Free energy of the hard-core lattice gas on a two-dimensional net with coordination 6

The infinite net has sites A and B in each cell (x,y). The bonds are A–A(0,1), A–B, A–B(0,−1), A–B(−1,−1), A–B(−1,1), B–B(0,1) and their translates, where a bare letter means cell 0. Each site holds n = 0 or 1 particles. The Boltzmann weight has a factor (1 − nᵢnⱼ) for each bond and 2^nᵢ for each site. Z sums these weights on a box of N sites with free boundaries. Bound p = lim (ln Z)/N, which is −βf per site.

Bounds are rounded outwards (lower ones down, upper ones up). Gaps and percentages come from the printed numbers.

Label sublattices by x − y mod 3, and give the states 0, 1 independent probabilities (1, 0) on A₀, A₁, B₀ and B₂; (1/3, 2/3) on A₂ and B₁, which breaks no exclusion. By Gibbs–Bogoliubov, p is at least any state's entropy plus its mean log weight, here 0.2122 + (2/9) ln 2, so p ≥ 0.3662.

Order the sites by y, then x, then letter, and write the weight as a product of one factor W per site, which depends on that site and on a few earlier ones, its shield. Summing over the last site turns its W into a number R(shield), and so on backwards, so each site multiplies Z by between min R and max R. Moving a positive factor from some sites in one W to their translates in another leaves p unchanged, and can make R more even. Each site is numbered 0, and its shield 1, 2, … is the first k of its list.
A: B(0,−1), A(0,−1), B(−1,−1), B(−1,0), A(1,−1), B(−2,0), A(−1,0), B(1,−1), A(2,−1), B(2,−1), B(−3,0), A(−2,0), A(3,−1)
B: A, A(1,−1), B(0,−1), B(−1,0), B(1,−1), A(2,−1), B(2,−1), B(−2,0), A(−1,0), A(3,−1), B(3,−1), B(−3,0), A(−2,0)
States that break an exclusion within the shield cannot occur, and are left out.

With nothing moved, only the sites that interact with site 0 matter.
A: With the exclusion already obeyed on 1–2, W = (1 − n₀n₁)(1 − n₀n₂)(1 − n₀n₃) · 2^n₀, so R(000) = 1 + 2 = 3, and otherwise R = 1.
B: With the exclusion already obeyed on 1–3, W = (1 − n₀n₁)(1 − n₀n₂)(1 − n₀n₃) · 2^n₀, so R(000) = 1 + 2 = 3, and otherwise R = 1.
Hence 1 × 1 ≤ e^(2p) ≤ 3 × 3, and 0.000 ≤ p ≤ 1.099.

At k = 3, move factors from 2 of A to 0 of A; 1 of A to 0 of B; 3 of A to 0 of B; 1 of B to 0 of A; 2 of B to 0 of A and 3 of B to 0 of B.
A: With the exclusion already obeyed on 1–2, W = (1 − n₀n₁)(1 − n₀n₂)(1 − n₀n₃) · 2^n₀ · (14/19)^(3n₀ − n₁ − n₂ − n₃), so R(000) = 1 + 0.800 = 1.800, R(001) = R(010) = R(100) = 1.357, R(011) = R(101) = 1.842.
B: With the exclusion already obeyed on 1–3, W = (1 − n₀n₁)(1 − n₀n₂)(1 − n₀n₃) · 2^n₀ · (14/19)^(3n₀ − n₁ − n₂ − n₃), so R(000) = 1 + 0.800 = 1.800, R(001) = R(010) = R(100) = 1.357, R(011) = R(110) = 1.842.
Hence, rounding outwards, 1.357 × 1.357 ≤ e^(2p) ≤ 1.842 × 1.842, and 0.305 ≤ p ≤ 0.611.

Next, arbitrary moved factors are optimized for each side separately, the lower one by a local search. The upper bound is then the Markov entropy decomposition, which replaces the entropy per site by that of a site given its shield. Gaps are relative to Δ ≈ 0.478, the midpoint of the best bounds.
k | shield states | p ≥ | p ≤ | gap/Δ | time
3 | 12 | 0.434 | 0.529 | 20% | 0.08 s
4 | 20 | 0.434 | 0.511 | 16% | 0.08 s
5 | 34 | 0.464 | 0.495 | 6.5% | 0.09 s
6 | 68 | 0.464 | 0.493 | 6.1% | 0.1 s
7 | 98 | 0.471 | 0.493 | 4.6% | 0.1 s
9 | 294 | 0.4763 | 0.4790 | 0.56% | 0.2 s
11 | 882 | 0.4772 | 0.4784 | 0.25% | 1 s
13 | 2,646 | 0.47763 | 0.47792 | 0.061% | 11 s

Adding A(1,−1) for A and B(1,−1) for B at k = 5 divides the gap by 2.5, while adding B(−2,0) for A and A(2,−1) for B at k = 6 removes 6.5% of it. The Bethe approximation, 0.4907, lies 2.7% of Δ above the best upper bound. At k = 9, the upper bound is 1.099 with nothing moved, 0.5281 with one-site factors, 0.4844 with pairs, 0.4793 with triples and 0.4790 with four-site factors, as with all factors.

The local distribution that attains the k = 13 upper bound has, uncertified, ⟨nᵢ⟩ = 0.206, against 0.222 in the product state. With the weight 2^(nᵢ) changed to w^(nᵢ), the bounds on p are these.
w | product state ≥ | k = 9 ≥ | k = 9 ≤
5/4 | 0.270 | 0.3851 | 0.3862
3/2 | 0.305 | 0.4194 | 0.4209
5/3 | 0.326 | 0.4398 | 0.4418
2 | 0.366 | 0.4763 | 0.4790
5/2 | 0.417 | 0.5226 | 0.5266
3 | 0.462 | 0.5617 | 0.5670
5 | 0.597 | 0.676 | 0.688